Energy bounds for the spin-1 transverse-field Ising chain with bonds from the substitution A → ABAB, B → AA

An infinite chain has spins Sₙ of length 1 (ħ = 1). A bond of type A adds −0.5 SˣₙSˣₙ₊₁ to H, and one of type B adds −SˣₙSˣₙ₊₁. Each site adds −0.5 Sᶻₙ. The letters are those of the infinite word that A → ABAB, B → AA generates. Bound the ground-state energy per site, e.

Bounds are rounded outwards (lower ones down, upper ones up). Gaps come from the printed bounds.

The word begins ABABAAABABAAABABABABABAB. The letter counts transform by [[2, 2], [2, 0]], with leading eigenvalue 1 + √5, so A and B have frequencies (−1 + √5)/2 and (3 − √5)/2. Counting longer words in the substituted ones gives theirs likewise. Share each term equally among the windows of three spins that hold it. H is the sum of the windows' operators, so e is at least the mean of their lowest levels.

bonds | frequency | operator | lowest level
AA | −2 + √5 | −0.25 Sˣ₁Sˣ₂ − 0.25 Sˣ₂Sˣ₃ − (1/6) Sᶻ₁ − (1/6) Sᶻ₂ − (1/6) Sᶻ₃ | −0.6448
AB | (3 − √5)/2 | −0.25 Sˣ₁Sˣ₂ − 0.5 Sˣ₂Sˣ₃ − (1/6) Sᶻ₁ − (1/6) Sᶻ₂ − (1/6) Sᶻ₃ | −0.8504
BA | (3 − √5)/2 | −0.5 Sˣ₁Sˣ₂ − 0.25 Sˣ₂Sˣ₃ − (1/6) Sᶻ₁ − (1/6) Sᶻ₂ − (1/6) Sᶻ₃ | −0.8504

So e ≥ −0.8019.

On four spins equal shares give −0.7995. Shares may depend on the word, if they still add up along the chain. These optimized and rounded ones do better:

bonds | frequency | operator | lowest level
AAA | (−2 + √5)/2 | −0.1 Sˣ₁Sˣ₂ − 0.3 Sˣ₂Sˣ₃ − 0.1 Sˣ₃Sˣ₄ − 0.05 Sᶻ₁ − 0.2 Sᶻ₂ − 0.2 Sᶻ₃ − 0.05 Sᶻ₄ | −0.63160
AAB | (−2 + √5)/2 | −0.1 Sˣ₁Sˣ₂ − 0.4 Sˣ₂Sˣ₃ − 0.5 Sˣ₃Sˣ₄ − 0.05 Sᶻ₁ − 0.25 Sᶻ₂ − 0.3 Sᶻ₃ − 0.15 Sᶻ₄ | −1.14975
ABA | (3 − √5)/2 | 0 | 0
BAA | (−2 + √5)/2 | −0.5 Sˣ₁Sˣ₂ − 0.4 Sˣ₂Sˣ₃ − 0.1 Sˣ₃Sˣ₄ − 0.15 Sᶻ₁ − 0.3 Sᶻ₂ − 0.25 Sᶻ₃ − 0.05 Sᶻ₄ | −1.14975
BAB | (5 − 2√5)/2 | −0.5 Sˣ₁Sˣ₂ − 0.5 Sˣ₂Sˣ₃ − 0.5 Sˣ₃Sˣ₄ − 0.15 Sᶻ₁ − 0.35 Sᶻ₂ − 0.35 Sᶻ₃ − 0.15 Sᶻ₄ | −1.66991

So e ≥ −0.7868.

From above, cut the chain into blocks in symmetrized ground states, so that cut bonds average to zero. For example, open blocks have ground energies −1.068 for A, −1.307 for B, −2.269 for AAA, −2.585 for AAB, −2.619 for ABA and −2.927 for BAB. Optimized cuts give e ≤ −0.625 for blocks of up to 2 spins, −0.691 for 4, −0.722 for 6, −0.737 for 8 and −0.746 for 10. With up to six, the main blocks are ABABA (34% of the spins), BABAB (26%) and BAAAB (18%). After 6 substitutions A and B become blocks of 1344 and 832 spins that tile the chain with the frequencies of A and B. On them, matrix-product states of bond dimension 16 have energies of at most −1054.24 and −653.35, so the mean energy over the mean length gives e ≤ −0.7846.

In the optimized lower bounds below, each window may pass to the next any operator on their common spins, which can beat the shares printed above. A gap is the distance to −0.7846, as a fraction of |e| ≈ 0.7846.

spins | words | equal shares | gap | optimized | gap | time
3 | 3 | −0.8019 | 2.2% | −0.7885 | 0.50% | 0.1 s
4 | 5 | −0.7995 | 1.9% | −0.7859 | 0.17% | 0.8 s

Hence −0.7859 ≤ e ≤ −0.7846. The lower bound comes from the optimized windows of four spins in this table, by a separate certificate that is not printed.